Classical Heisenberg spins on the diamond lattice, with J₁, J₃, J₄ and J₅

The infinite diamond lattice has sites (0,0,0), (1,1,1), repeated with periods (2,2,0), (2,0,2) and (0,2,2), with metric R² = x² + y² + z². Each site has a classical unit vector S in three dimensions, and H = Σ J Sᵢ·Sⱼ, counting each pair once, with couplings labelled by symmetry class.

class | R² | example | pairs per site
1 | 3 | (0,0,0) to (1,1,1) | 2
3 | 11 | (0,0,0) to (−3,1,1) | 6
4 | 16 | (0,0,0) to (4,0,0) | 3
5 | 19 | (0,0,0) to (3,3,1) | 6

Bound the ground-state energy per site, E₀, for (J₁, J₃, J₄, J₅) = (12, −1, 1, −1), (8, −2, −1, 1), (−6, 1, −1, 1) and (−3, 1, 1, 1).

Decimal bounds are rounded outwards (lower ones down, upper ones up). The field that saturates the spins is rounded up, and gaps come from the printed bounds.

The Luttinger–Tisza method relaxes |S| = 1 on every site to ⟨|S|²⟩ = 1 on average. The energy is then a quadratic form in Fourier modes, so E₀ ≥ min λ(k), where λ is the lowest eigenvalue of Λ = ½ Σ J e^(ik·r), summed over the separations r from one sublattice to another. Here k·r = ux + vy + wz, and the sublattices are those of (0,0,0) and (1,1,1). The nonzero upper entries are
Λ₁₁ = Λ₂₂ = J₄(cos 4u + cos 4v + cos 4w)
Λ₁₂ = 2J₁(cos u cos v cos w − i sin u sin v sin w) + 2J₃(cos 3u cos v cos w + i sin 3u sin v sin w + cos u cos 3v cos w + i sin u sin 3v sin w + cos u cos v cos 3w + i sin u sin v sin 3w) + 2J₅(cos 3u cos 3v cos w − i sin 3u sin 3v sin w + cos 3u cos v cos 3w − i sin 3u sin v sin 3w + cos u cos 3v cos 3w − i sin u sin 3v sin 3w)

Symmetric points of the zone, with some exact eigenvalues, are:
k₁ = (0°, 0°, 0°): 3J₄ − 2J₁ − 6J₃ − 6J₅, 2J₁ + 6J₃ + 3J₄ + 6J₅
k₂ = (90°, 0°, 0°): 3J₄ (×2)
k₃ = (90°, 45°, 0°): J₄ (×2)
k₄ = (45°, 45°, 45°): 3J₃ − J₁ − 3J₄ − 3J₅, J₁ − 3J₃ − 3J₄ + 3J₅

For (12, −1, 1, −1), in terms of each class's mean C = ⟨Sᵢ·Sⱼ⟩, the energy per site is E = 24C₁ − 6C₃ + 3C₄ − 6C₅ ≥ −39. A squared sum of the spins a, b, c, … of a cluster is never negative, and averaging it over the cluster's symmetry images constrains these means. Brackets give the classes of its pairs. Elaborate squares can do better than simple ones, but are listed only where they match the best bound from λ.
On the tetrahedron a (0,0,0), b (4,0,0), c (2,2,0), d (1,1,1) [ad, cd in class 1; ac, bc in a further class 2, with R² = 8; bd in 3; ab in 4], L₁ = ⟨|a − b + c + 2d|²⟩ = 7 + 8C₁ − 4C₃ − 2C₄ ≥ 0.
On the tetrahedron a (0,0,0), b (2,2,0), c (3,−1,1), d (1,1,1) [ad, bd in 1; ab, cd in 2; ac, bc in 3], ⟨|a + b − c + d|²⟩ = 4 + 4C₁ − 4C₃, so L₂ = 1 + C₁ − C₃ ≥ 0.
On the tetrahedron a (0,0,0), b (4,0,0), c (1,−3,1), d (1,1,1) [ad in 1; ac, bd in 3; ab, cd in 4; bc in 5], ⟨|a + b + c + d|²⟩ = 4 + 2C₁ + 4C₃ + 4C₄ + 2C₅, so L₃ = 2 + C₁ + 2C₃ + 2C₄ + C₅ ≥ 0.
On a (0,0,0), b (4,0,0), c (2,2,0), d (1,1,1), e (1,−1,3) [ad, cd in 1; ac, bc, de in 2; ae, bd in 3; ab in 4; be, ce in 5], ⟨|a + b + c + 2d − e|²⟩ = 8 + 8C₁ + 2C₃ + 2C₄ − 4C₅, so L₄ = 4 + 4C₁ + C₃ + C₄ − 2C₅ ≥ 0. So E + 335/14 = (5/14)L₁ + (58/7)L₂ + (2/7)L₃ + (22/7)L₄ ≥ 0.
In floating point, λ = −9, 3, 1, −15 at the symmetric points. The least found is −17.1692, at k = (29.4°, 29.4°, 29.4°). A grid of N steps along each reciprocal period misses at most B(2π/N)²/8, where B sums bounds on Λ's second derivatives in those phases. With B = 225/4, the grids N = 8, 64, 8192 (refined only where needed, in interval arithmetic) have the least λ = −16.9442, −17.1686, −17.1692, and so prove E₀ ≥ −21.3, −17.237, −17.1693, in 3 s.
Coplanar spins at azimuth k·r + φ on the site at r (one φ for each sublattice), with k = (29.4°, 29.4°, 29.4°), φ = (0°, −175.2°), all at polar angle 90° (as whenever none is given), have C = (−0.66884, −0.00360, −0.46330, −0.04189) and E ≤ −17.1691. So −17.1693 ≤ E₀ ≤ −17.1691. Relative to the size of the upper bound, the gaps were 127% (bonds), 39% (squares) and 0.0012% (Luttinger–Tisza, all from the grid and rounding). The lower bound used only ⟨|S|²⟩ = 1, so it holds for every mode. The uniform mode has eigenvalue 15, so at magnetization M, E ≥ −17.1693 + 32.1693M², and a field h ≥ 64.34, which adds −hM, saturates the spins.

For (8, −2, −1, 1), E = 16C₁ − 12C₃ − 3C₄ + 6C₅ ≥ −37.
On a (0,0,0), b (4,0,0), c (2,2,0), d (3,−1,1), e (1,1,1), f (3,3,1) [ae, bd, ce, cf in 1; ac, bc, de, ef in 2; ad, be, bf, cd in 3; ab, df in 4; af in 5], ⟨|a − b + 2c − d + 2e + f|²⟩ = 12 + 18C₁ − 12C₃ − 4C₄ + 2C₅, so L₅ = 6 + 9C₁ − 6C₃ − 2C₄ + C₅ ≥ 0.
On a (2,0,−2), b (1,3,−1), c (0,0,0), d (4,0,0), e (2,2,0), f (1,1,1), g (3,3,1) [be, cf, ef, eg in 1; ac, ad, ae, bf, bg, ce, de, fg in 2; ab, af, bc, df, dg in 3; cd in 4; ag, bd, cg in 5], ⟨|a − b + c − d + e + f + 2g|²⟩ = 10 + 6C₁ − 8C₃ − 2C₄ + 10C₅, so L₆ = 5 + 3C₁ − 4C₃ − C₄ + 5C₅ ≥ 0. So E + 14 = (5/32)L₃ + (47/32)L₅ + (7/8)L₆ + (1/2)(1 + C₄) ≥ 0.
Here λ = −13, −3, −1, −14 at the symmetric points. The least found is −14, at k₄.
Collinear spins with k = (45°, −45°, 45°), φ = (0°, 135°) have C = (−1/2, 1/2, −1, −1/2) and E = −14. So E₀ = −14. The gaps were 164% (bonds) and 0 (squares).

For (−6, 1, −1, 1), E = −12C₁ + 6C₃ − 3C₄ + 6C₅ ≥ −27.
On the sites of L₁, L₇ = ⟨|b + 2d − a − c|²⟩ = 7 − 8C₁ + 4C₃ − 2C₄ ≥ 0.
On the sites of L₅, ⟨|b + e + f − a − c − d|²⟩ = 6 − 8C₁ + 8C₃ − 4C₄ − 2C₅, so L₈ = 3 − 4C₁ + 4C₃ − 2C₄ − C₅ ≥ 0.
On a (1,−1,−1), b (0,0,0), c (−2,2,0), d (−2,0,2), e (0,2,2) [ab in 1; bc, bd, be, cd, ce, de in 2; ac, ad, ae in 5], ⟨|2a − b + c + d + e|²⟩ = 8 − 4C₁ + 12C₅, so L₉ = 2 − C₁ + 3C₅ ≥ 0. So E + 279/22 = (21/22)L₇ + (6/11)L₈ + (24/11)L₉ ≥ 0.
Here λ = −3, −3, −1, −3 at the symmetric points. The least found is −10.5310, at k = (57.9°, 0°, 0°). With B = 99/2, the grids N = 8, 64, 8192 have the least λ = −9.8394, −10.5218, −10.5310, and so prove E₀ ≥ −13.7, −10.582, −10.5311, in 0.5 s.
Coplanar spins with k = (57.9°, 0°, 0°), φ = (0°, 0°) have C = (0.53140, 0.02295, 0.45962, −0.48551) and E ≤ −10.5310. So −10.5311 ≤ E₀ ≤ −10.5310. The gaps were 156% (bonds), 20% (squares) and 0.00095% (Luttinger–Tisza, all from the grid and rounding).

For (−3, 1, 1, 1), E = −6C₁ + 6C₃ + 3C₄ + 6C₅ ≥ −21.
On the tetrahedron a (0,0,0), b (2,2,0), c (1,1,1), d (−1,1,3) [ac, bc in 1; ab, cd in 2; ad in 3; bd in 5], ⟨|a + b − c + d|²⟩ = 4 − 4C₁ + 2C₃ + 2C₅, so L₁₀ = 2 − 2C₁ + C₃ + C₅ ≥ 0.
On the sites of L₂, ⟨|a + b + c − d|²⟩ = 4 − 4C₁ + 4C₃, so L₁₁ = 1 − C₁ + C₃ ≥ 0.
On (0,0,0), (4,0,0), (1,1,1) [ac in 1; bc in 3; ab in 4], ⟨|2a + b − c|²⟩ = 6 − 4C₁ − 2C₃ + 4C₄, so L₁₂ = 3 − 2C₁ − C₃ + 2C₄ ≥ 0.
On a (1,3,−1), b (0,0,0), c (4,0,0), d (2,2,0), e (3,3,1), f (2,0,2) [ad, de in 1; ae, bd, bf, cd, cf, df in 2; ab, ce, ef in 3; bc in 4; ac, af, be in 5], ⟨|a + b + c − d + e + f|²⟩ = 6 − 4C₁ + 6C₃ + 2C₄ + 6C₅, so L₁₃ = 3 − 2C₁ + 3C₃ + C₄ + 3C₅ ≥ 0. So E + 93/11 = (3/11)L₁₀ + (6/11)L₁₁ + (6/11)L₁₂ + (21/11)L₁₃ ≥ 0.
Here λ = −3, 3, 1, −6 at the symmetric points. The least found is −6.3624, at k = (36.7°, 36.7°, 36.7°). With B = 369/8, the grids N = 8, 64, 8192 have the least λ = −6.2057, −6.3620, −6.36239, and so prove E₀ ≥ −9.8, −6.418, −6.3624, in 2 s.
Coplanar spins with k = (36.7°, 36.7°, 36.7°), φ = (0°, 2°) have C = (0.52255, −0.23249, −0.83676, 0.11303) and E ≤ −6.3623. So −6.3624 ≤ E₀ ≤ −6.3623. The gaps were 230% (bonds), 33% (squares) and 0.0016% (Luttinger–Tisza, all from the grid and rounding).